Barta's bound for the Heisenberg model on a 16-site fragment of the honeycomb lattice

For 16 spins 1/2, H = Σ Sᵢ·Sⱼ over 17 bonds: the path 1–2–…–5, 4–6, 5–7, 6–8, 7–9, 8–9, 8–10, 9–11, 10–12, 11–13, 12–13, 12–15, 14–15, 14–16. Bound the lowest energy E with total Sᶻ = 1, and the step from E to the lowest energy with Sᶻ = 2.

Bounds are rounded outwards (lower ones down, upper ones up) unless marked “about”. Errors and the step's range come from the printed bounds.

Rotating the sublattice {2,4,7,8,11,12,14} by π about z (Marshall) makes every exchange element −1/2, so E ≥ min Hψ/ψ for any ψ > 0 on the 11,440 configurations with 7 spins down. By Lieb–Mattis the ground state has spin (9 − 7)/2 = 1, so E is its energy. If a counts antiparallel bonds, ψ = 1 has Hψ/ψ = 4.25 − a. As a is at most 17 and averages 17×2×7×9/(16×15) = 357/40, −12.75 ≤ E ≤ −4.675.

Take ψ = tᵃ with t = 1.39. Exchanging an antiparallel bond's spins adds −½t^(the change in a) to the diagonal energy. The worst configuration at each a:
a | configurations | down spins of the worst | Hψ/ψ
17 | 1 | {2,4,7,8,11,12,14} | −4.25 − ½(2t⁻¹ + 4t⁻² + 10t⁻³ + t⁻⁴) ≥ −8.001
16 | 2 | {1,4,7,8,11,12,14} | −3.75 − ½(t + 2t⁻¹ + 3t⁻² + 9t⁻³ + t⁻⁴) ≥ −7.751
15 | 15 | {2,4,5,8,11,12,14} | −3.25 − ½(t² + 5t⁻¹ + 4t⁻² + 5t⁻³) ≥ −7.981
14 | 88 | {2,4,6,7,11,12,14} | −2.75 − ½(t³ + 7t⁻¹ + 4t⁻² + 2t⁻³) ≥ −8.019
13 | 286 | {1,4,6,7,11,12,14} | −2.25 − ½(t³ + 2t + 5t⁻¹ + 3t⁻² + 2t⁻³) ≥ −7.931
12 | 706 | {2,4,5,10,11,12,14} | −1.75 − ½(t³ + t² + 2t + 5t⁻¹ + 3t⁻²) ≥ −8.024
11 | 1376 | {2,3,7,8,9,12,14} | −1.25 − ½(2t³ + t² + 2t + 3t⁻¹ + t⁻² + 2t⁻³) ≥ −8.002
10 | 1996 | {1,4,5,10,11,12,16} | −0.75 − ½(t³ + t² + 6t + t⁻¹ + t⁻²) ≥ −7.848
9 | 2203 | {2,3,7,8,9,12,15} | −0.25 − ½(2t³ + 2t² + 3t + 2t⁻¹) ≥ −7.673
8 | 1994 | {2,3,7,8,9,10,14} | 0.25 − ½(4t³ + t² + t + 1 + t⁻¹) ≥ −7.643
7 | 1487 | {2,3,7,9,11,14,15} | 0.75 − ½(t⁴ + 2t³ + 2t² + 2t) ≥ −7.125
6 | 832 | {1,2,5,7,10,12,13} | 1.25 − ½(4t³ + 2t²) ≥ −6.054
5 | 340 | {1,2,6,8,10,12,13} | 1.75 − ½(t⁴ + 2t³ + 2t²) ≥ −4.735
4 | 90 | {1,2,3,7,9,11,13} | 2.25 − ½(t⁴ + 2t³ + t²) ≥ −3.269
3 | 22 | {1,2,3,4,6,8,10} | 2.75 − ½(t⁴ + 2t³) ≥ −1.803
2 | 2 | {1…7} | 3.25 − ½(2t³) ≥ 0.564
So E ≥ −8.024. Raising t worsens the row a = 12, and lowering it a = 14. Numerically, those values of a hold 15% and 21% of the true state's weight.

For comparison, H is the sum of the stars of 2 and 3 bonds around {2,4,7,8,11,12,14}, with the minima −(2 + 2)/4 and −(3 + 2)/4, so E ≥ −4×1 − 3×1.25 = −7.75.

The eigenvector certifies −7.15528 ≤ E ≤ −7.15527. Barta's and Rayleigh's bounds, each optimized, with parameters counted after symmetry and errors relative to that upper end:
  tᵃ (1 parameter): −8.020 (12%) and −6.666 (6.8%)
  a factor per bond and site (17 parameters): −7.666 (7.1%) and −6.865 (4.1%)
  + pairs at distance 2 (29 parameters, 0.3 s): −7.563 (5.7%) and −7.032 (1.7%)
  + all pairs (63 parameters, 1 s): −7.378 (3.1%) and −7.124 (0.44%)
Rayleigh's best t is about 1.655, and at its unrounded value Barta's bound is about −11.9.

With 6 spins down, such functions give [−6.709, −6.457]. So by them alone the step lies between −6.709 + 7.124 = 0.415 and −6.457 + 7.378 = 0.921. That sector's eigenvector certifies [−6.47248, −6.47247], and the two eigenvectors narrow the difference to [0.68279, 0.68281].